Four estimates tested against bounds for hard-core bosons on a graph of six sites and eleven bonds

The bonds ⟨ij⟩ are 1–2, 1–3, 1–4, 1–5, 2–4, 2–6, 3–4, 3–5, 3–6, 4–5, 5–6. N bosons, at most one to a site, have H = Σ [V nᵢnⱼ − t(bᵢ†bⱼ + bⱼ†bᵢ)]. On which side of the lowest eigenvalue E₀ do the usual estimates from three moments of a state φ fall?
  (a) N = 3; t = 1; V = −1; φ is built from a configuration of lowest energy
  (b) N = 3; t = 2; V = 3; φ is built from a configuration of lowest energy
  (c) N = 3; t = 1; V = 8; φ is built from a configuration of lowest energy

Bounds are rounded outwards (lower ones down, upper ones up), while estimates and Ritz values are rounded to the nearest. Percentages come from the rounded numbers as printed.

(a) No off-diagonal element is positive, so by Perron–Frobenius some ground state is nonnegative and has every symmetry. Up to the site permutations (1 3 4 5)(2 6) and (1 4), the amplitudes (with their weights) are ψ₁ on 111000 (8), ψ₂ on 110100 (2), ψ₃ on 110001 (4), ψ₄ on 101100 (4), ψ₅ on 100101 (2). The weight w counts the configurations that share an amplitude. H is symmetric for the squared norm Σ wψ², and ⟨H⟩ = Σ wψ(Hψ)/Σ wψ². On the amplitudes, H acts as
  (Hψ)₁ = −5ψ₁ − ψ₂ − ψ₃ − ψ₄ − ψ₅
  (Hψ)₂ = −4ψ₁ − 3ψ₂ − ψ₅
  (Hψ)₃ = −2ψ₁ − 5ψ₃ − ψ₅
  (Hψ)₄ = −2ψ₁ − 6ψ₄ − ψ₅
  (Hψ)₅ = −4ψ₁ − ψ₂ − 2ψ₃ − 2ψ₄ − ψ₅

φ = (0, 1, 0, 0, 0) has Hφ = (−1, −3, 0, 0, −1) and H²φ = (9, 14, 3, 3, 8). Its means of H, H² and H³ are −6/2, 28/2, −172/2, so its energy is η = −3, with variance σ² = 5 and third central moment κ = −14. In the span of φ and Hφ, the Ritz values are η + y ± √(y² + σ²) with y = κ/(2σ²), here −22/5 ± √(49/25 + 5) ≈ −7.038, −1.762, and φ's squared overlap with the lower state is p = [1 + y/√(y² + σ²)]/2 ≈ 0.235.

For any positive ψ, the lowest level is a weighted average of the entry-by-entry ratios Hψ/ψ, as the overlap of ψ with that nonnegative ground state shows. So the least ratio is a lower bound (Barta), while ⟨H⟩ is an upper bound. ψ = (47, 41, 38, 51, 52) gives Hψ = (−417, −363, −336, −452, −459), with ratios of about −8.87, −8.85, −8.84, −8.86, −8.83. The least gives E₀ ≥ −417/47 ≥ −8.8724, and ⟨H⟩ = (−156792 − 29766 − 51072 − 92208 − 47736)/(17672 + 3362 + 5776 + 10404 + 5408) ≤ −8.8586.

Hence −8.8724 ≤ E₀ ≤ −8.8586, a gap of 0.24% of the trial energy's depth below the best unsymmetrized configuration (at −3). Numerically (uncertified) E₀ ≈ −8.8587, so the lower bound has over 99% of the slack.

Set against that enclosure, the estimates from φ (with the Ritz values and p unrounded) are
  Weinstein, η − σ: −5.236, above E₀
  Temple, η − σ²/(β − η) with the upper Ritz value for β: −7.038, above E₀
  Davidson, which multiplies the lower Ritz value's gain on η by 2 − p: −10.129, below E₀
  connected moments, η − σ⁴/κ: −1.214, above E₀
Temple's formula has returned the lower Ritz value, an upper bound: it needs a β that is at most the second level. Weinstein's interval η ± σ always holds some level, but here not the lowest.

(b) Now
  (Hψ)₁ = −2ψ₂ − 2ψ₃ − 2ψ₄ − 2ψ₅
  (Hψ)₂ = −8ψ₁ + 9ψ₂ − 2ψ₅
  (Hψ)₃ = −4ψ₁ − 2ψ₅
  (Hψ)₄ = −4ψ₁ + 3ψ₄ − 2ψ₅
  (Hψ)₅ = −8ψ₁ − 2ψ₂ − 4ψ₃ − 4ψ₄ + 3ψ₅

φ = (0, 0, 0, 0, 1) has Hφ = (−2, −2, −2, −2, 3) and H²φ = (6, −8, 2, −4, 45). Its means of H, H² and H³ are 6/2, 90/2, 222/2, so η = 3, with σ² = 36 and κ = −240. The Ritz values are −1/3 ± √(100/9 + 36) ≈ −7.197, 6.530, and p ≈ 0.257.

ψ = (30, 20, 28, 20, 45) gives Hψ = (−226, −150, −210, −150, −337), with ratios of about −7.53, −7.5, −7.5, −7.5, −7.49. The least gives E₀ ≥ −113/15 ≥ −7.5334, and ⟨H⟩ = (−54240 − 6000 − 23520 − 12000 − 30330)/(7200 + 800 + 3136 + 1600 + 4050) ≤ −7.5116.

Hence −7.5334 ≤ E₀ ≤ −7.5116, a gap of 0.21% of the trial energy's depth below the best unsymmetrized configuration (at 3). Numerically E₀ ≈ −7.51165, so the lower bound has over 99% of the slack.

Set against that enclosure, the estimates from φ (with the Ritz values and p unrounded) are
  Weinstein: −3.000, above E₀
  Temple: −7.197, above E₀
  Davidson: −14.772, below E₀
  connected moments: 8.400, above E₀

(c) Now
  (Hψ)₁ = 13ψ₁ − ψ₂ − ψ₃ − ψ₄ − ψ₅
  (Hψ)₂ = −4ψ₁ + 24ψ₂ − ψ₅
  (Hψ)₃ = −2ψ₁ + 13ψ₃ − ψ₅
  (Hψ)₄ = −2ψ₁ + 21ψ₄ − ψ₅
  (Hψ)₅ = −4ψ₁ − ψ₂ − 2ψ₃ − 2ψ₄ + 8ψ₅

φ = (0, 0, 0, 0, 1) has Hφ = (−1, −1, −1, −1, 8) and H²φ = (−18, −28, −19, −27, 73). Its means of H, H² and H³ are 16/2, 146/2, 1552/2, so η = 8, with σ² = 9 and κ = 48. The Ritz values are 32/3 ± √(64/9 + 9) ≈ 6.653, 14.681, and p ≈ 0.832.

ψ = (13, 7, 13, 6, 60) gives Hψ = (83, 56, 83, 40, 383), with ratios of about 6.38, 8, 6.38, 6.67, 6.38. The least gives E₀ ≥ 383/60 ≥ 6.3833, and ⟨H⟩ = (8632 + 784 + 4316 + 960 + 45960)/(1352 + 98 + 676 + 144 + 7200) ≤ 6.4047.

Hence 6.3833 ≤ E₀ ≤ 6.4047, a gap of 1.3% of the trial energy's depth below the best unsymmetrized configuration (at 8). Numerically E₀ ≈ 6.4030, so the lower bound has 92% of the slack.

Set against that enclosure, the estimates from φ (with the Ritz values and p unrounded) are
  Weinstein: 5.000, below E₀
  Temple: 6.653, above E₀
  Davidson: 6.427, above E₀
  connected moments: 6.313, below E₀